Two strictly correlated electrons in a dome-shaped cloud with a Gaussian core

In continuous three-dimensional space, two electrons have a density ρ that is the sum of a part ∝ exp(−r²), holding 0.5, and a part ∝ (1 − r²/16) for r < 4, holding 1.5. Pairs at distance d repel with w = 1/d. V is the least mean repulsion of any plan, a joint distribution of the two positions with density ρ.

Bounds on the repulsion are rounded outwards (lower ones down, upper ones up). Gaps come from the printed numbers.

The distance is at most r₁ + r₂, with equality on opposite sides of the centre. Its mean is therefore at most ∫rρ ≈ 0.5·1.128 + 1.5·2.5 = 4.314, and as w is falling and convex, V ≥ w(∫rρ) ≥ 0.231. Placing the second electron at −r₁ gives V ≤ ∫ρ/(4r) ≤ 0.317. Convexity also makes it best to match small radii with large ones, since swapping partners brings two distances closer together whenever one pair has both larger radii. With N(r) the mean number within r, the optimal plan has N(r₁) = t and N(r₂) = 2 − t, for t uniform in (0, 1). The two radii meet at r = 2.20.

To bound its energy, cut t into K equal slices. Since w is convex, a pair's mean repulsion in a slice is at least w at its mean distance (Jensen), and at most the chord of w there, drawn across all distances that the positions' ranges allow (w at the least, if they are unbounded). For K = 5, with the chords from unrounded radii:
t | inner radius | outer radius | mean distance | repulsion ≥ | ≤
0 to 0.2 | 0 to 0.874 | 3.39 to ∞ | 0.627 + 3.61 | 0.2360 | 0.2949
0.2 to 0.4 | 0.874 to 1.22 | 3.08 to 3.39 | 1.049 + 3.229 | 0.2337 | 0.2352
0.4 to 0.6 | 1.22 to 1.54 | 2.79 to 3.08 | 1.38 + 2.93 | 0.2320 | 0.2333
0.6 to 0.8 | 1.54 to 1.88 | 2.50 to 2.79 | 1.708 + 2.647 | 0.2296 | 0.2308
0.8 to 1 | 1.88 to 2.20 | 2.20 to 2.50 | 2.039 + 2.353 | 0.2276 | 0.2289

Averaging over the slices, with the last upper bound standing for V in gap/V:
K | V ≥ | V ≤ | gap/V | time
1 | 0.231 | 0.455 | 97% | <0.01 s
2 | 0.231 | 0.289 | 25% | <0.01 s
5 | 0.23178 | 0.24462 | 5.5% | 0.01 s
20 | 0.23183 | 0.23345 | 0.70% | 0.03 s
100 | 0.231835 | 0.232001 | 0.072% | 0.1 s
500 | 0.2318352 | 0.2318534 | 0.0078% | 0.7 s

The dual certificate is the Kantorovich potential u, with u′(r) = w′(r + f), where f is the partner's radius, and u(∞) = 0. Then u(r₁) + u(r₂) − w(d) is greatest on the plan, where it equals 0.468, so V = ∫ρu − 0.468. Uncertified values:
r | N(r) | f | w(r + f) | u(r) | u(f)
0.29 | 0.010 | 3.88 | 0.240 | 0.451 | 0.257
0.51 | 0.050 | 3.715 | 0.237 | 0.439 | 0.266
0.77 | 0.148 | 3.49 | 0.235 | 0.424 | 0.279
1.1 | 0.329 | 3.18 | 0.234 | 0.406 | 0.296
1.3 | 0.452 | 3.00 | 0.233 | 0.395 | 0.306
1.5 | 0.575 | 2.82 | 0.231 | 0.384 | 0.315
1.8 | 0.755 | 2.57 | 0.229 | 0.369 | 0.329
2 | 0.875 | 2.39 | 0.228 | 0.358 | 0.338
2.3 | 1.064 | 2.10 | 0.227 | 0.343 | 0.353
2.6 | 1.267 | 1.76 | 0.229 | 0.327 | 0.371
3.1 | 1.616 | 1.19 | 0.233 | 0.300 | 0.401
3.5 | 1.858 | 0.757 | 0.235 | 0.278 | 0.425